Is there a complete gap above band 1 of a square lattice with plane group p4?

An atom in the infinite continuum has H = −∇² + V with

V = 2 (cos x + cos y) + 3 cos x cos y + 1.5 (cos 2x + cos 2y) + [cos(2x − y) + cos(x + 2y)].

Lengths are in units of a/2π and energies of (2πħ/a)²/2m, for a square of side a. Reciprocal vectors G = (h, j) have integer entries, and |G|² = h² + j². Bound Δ = min E₂(k) − max E₁(k), over the whole Brillouin zone of the primitive cell.

Bounds are rounded outwards (lower ones down, upper ones up), and squared distances are rounded up. Percentages and bounds on Δ come from the printed numbers, unless marked “before rounding” or “by slope”.

Term by term V ≥ −(2×2 + 3×1 + 1.5×2 + 1×2) = −12, and subdividing the cell proves V ≥ v = −3.92. Treated as separate oscillators (uncertified), the wells give no gap above band 1, to the digits shown.

well at (in units of π) | per primitive cell | V | curvatures κ | quanta √(2κ) | lowest level
(0.64, 0.41) | 4 | −3.92 | 5.93, 9.21 | 3.44, 4.29 | −0.06

Symmetry and time reversal leave 1/4 of the zone, a triangle with corners Γ = (0, 0), M = (1/2, 1/2) and M′ = (1/2, −1/2), where |k|² ≤ 1/2. Plane waves up to a cutoff give upper bounds. On the rest H(k) ≥ d(G) = (|G| − |k|max)² − 3.92. If every d exceeds −0.6, subtracting Σ V|G⟩⟨G|V/(d + 0.6) over them (Schur) gives a lower matrix, whose levels below −0.6 are lower bounds at every k. Where a coarse search puts the edges, the two matrices give:

G² up to | waves | least d | E₁ at M | E₂ at X = (1/2, 0)
2 | 9 | (√4 − 0.707)² − 3.92 ≈ −2.2 | ≤ −0.819, no lower bound | ≤ −0.573, no lower bound
5 | 21 | (√8 − 0.707)² − 3.92 ≈ 0.6 | [−2.365, −0.957] | [−1.838, −0.829]
13 | 45 | (√16 − 0.707)² − 3.92 ≈ 6.9 | [−1.0608, −1.0541] | [−0.946, −0.930]
29 | 97 | (√32 − 0.707)² − 3.92 ≈ 20.6 | [−1.057709, −1.057667] | [−0.938580, −0.938536]
53 | 177 | (√58 − 0.707)² − 3.92 ≈ 43.8 | [−1.057700, −1.057699] | [−0.938567, −0.938566]

With 177 waves, the symmetry points and corners show that Δ ≤ −0.938 + 1.058 = 0.12:

k | levels for V = 0 | E₁ | E₂
Γ | 0, 1 (×4) | [−1.283, −1.282] | [−0.692, −0.691]
X = (1/2, 0) | 1/4 (×2) | [−1.187, −1.186] | [−0.939, −0.938]
M | 1/2 (×4) | [−1.058, −1.057] | [−0.911, −0.910]

In between, use that H(k) − |k|² is affine in k. Cut the domain into six cells and freeze the lowest state of each centre. Its energy is at least E₁ and convex in k, so the corners prove E₁ ≤ −0.999:

corners | top Ritz value there
Γ, (1/4, 1/4), (1/2, 0) | −1.250, −1.193, −1.109
Γ, (1/2, 0), (1/4, −1/4) | −1.250, −1.109, −1.193
(1/4, −1/4), (1/2, −1/4), M′ | −1.166, −1.117, −0.999
(1/4, −1/4), (1/2, 0), (1/2, −1/4) | −1.161, −1.161, −1.123
(1/4, 1/4), (1/2, 1/4), (1/2, 0) | −1.161, −1.123, −1.161
(1/4, 1/4), M, (1/2, 1/4) | −1.166, −0.999, −1.117

For E₂, cut the domain afresh, and in each cell add to the lower matrix a large multiple of the projector on the centre's lowest state. That has rank one, so the least eigenvalue μ is still at most E₂. For any point c, μ − |k − c|² is concave in k, so its least value at the corners bounds the whole cell. With rounded entries this gives E₂ ≥ −0.999:

corners | μ there | c | squared distance to c | least difference
Γ, (1/4, 1/4), (1/2, 0) | −0.708, −0.833, −0.999 | (1/2, 0) | 0.250, 0.125, 0 | −0.999
Γ, (1/2, 0), (1/4, −1/4) | −0.708, −0.997, −0.831 | (1/2, 0) | 0.250, 0, 0.125 | −0.997
(1/4, −1/4), (1/2, −1/4), M′ | −0.841, −0.942, −0.955 | (0.5, −0.4) | 0.085, 0.023, 0.010 | −0.965
(1/4, −1/4), (1/2, 0), (1/2, −1/4) | −0.857, −0.952, −0.939 | (0.5, −0.1) | 0.085, 0.010, 0.023 | −0.962
(1/4, 1/4), (1/2, 1/4), (1/2, 0) | −0.857, −0.938, −0.955 | (0.5, 0.09) | 0.089, 0.026, 0.009 | −0.964
(1/4, 1/4), M, (1/2, 1/4) | −0.838, −0.954, −0.944 | (0.5, 0.4) | 0.085, 0.010, 0.023 | −0.967

Conversely, E₁ ≥ −1.0576994 at M′ and E₂ ≤ −0.9385667 at X = (1/2, 0), so Δ ≤ 0.1191327. The slack is the distance to that, as a share of its size. Now bisect the worst cell repeatedly, each half keeping its parent's bound if that is better. Here the corner values and distances aren't rounded. For comparison, the last column uses only that √(E + 3.92) has slope at most 1 in k, with at least as many cells.

cells | max E₁ ≤ | min E₂ ≥ | Δ ≥ | slack | time | Δ ≥, by slope
1 + 1 | −0.891 | −1.235 | −0.344 | 389% | 22 ms | −3.229
6 + 6 | −0.999 | −0.999 | 0.000 | 100% | 0.2 s | −1.371
24 + 24 | −1.057 | −0.951 | 0.106 | 11% | 0.6 s | −0.574
100 + 100 | −1.0576992 | −0.9385731 | 0.1191261 | 0.0055% | 2.5 s | −0.135

So 0.1191261 ≤ Δ ≤ 0.1191327, and the gap is complete. Before rounding, the cutoff's uncertainty in the two levels behind the upper bound makes up 1.3% of this interval. Discarding the cells whose bounds rule them out puts the maximum within 0.00025 of M′ and the minimum within 0.032 of X = (1/2, 0), up to symmetry, so the gap is indirect.

The same proof at other depths gives:

V scaled by | max E₁ | min E₂ | Δ
0.25 | [0.169, 0.170] | [0.182, 0.183] | [0.012, 0.014]
0.5 | [−0.199, −0.198] | [−0.114, −0.113] | [0.084, 0.086]
0.75 | [−0.608, −0.607] | [−0.496, −0.495] | [0.111, 0.113]
1 | [−1.0576994, −1.0576992] | [−0.9385731, −0.9385667] | [0.1191261, 0.1191327]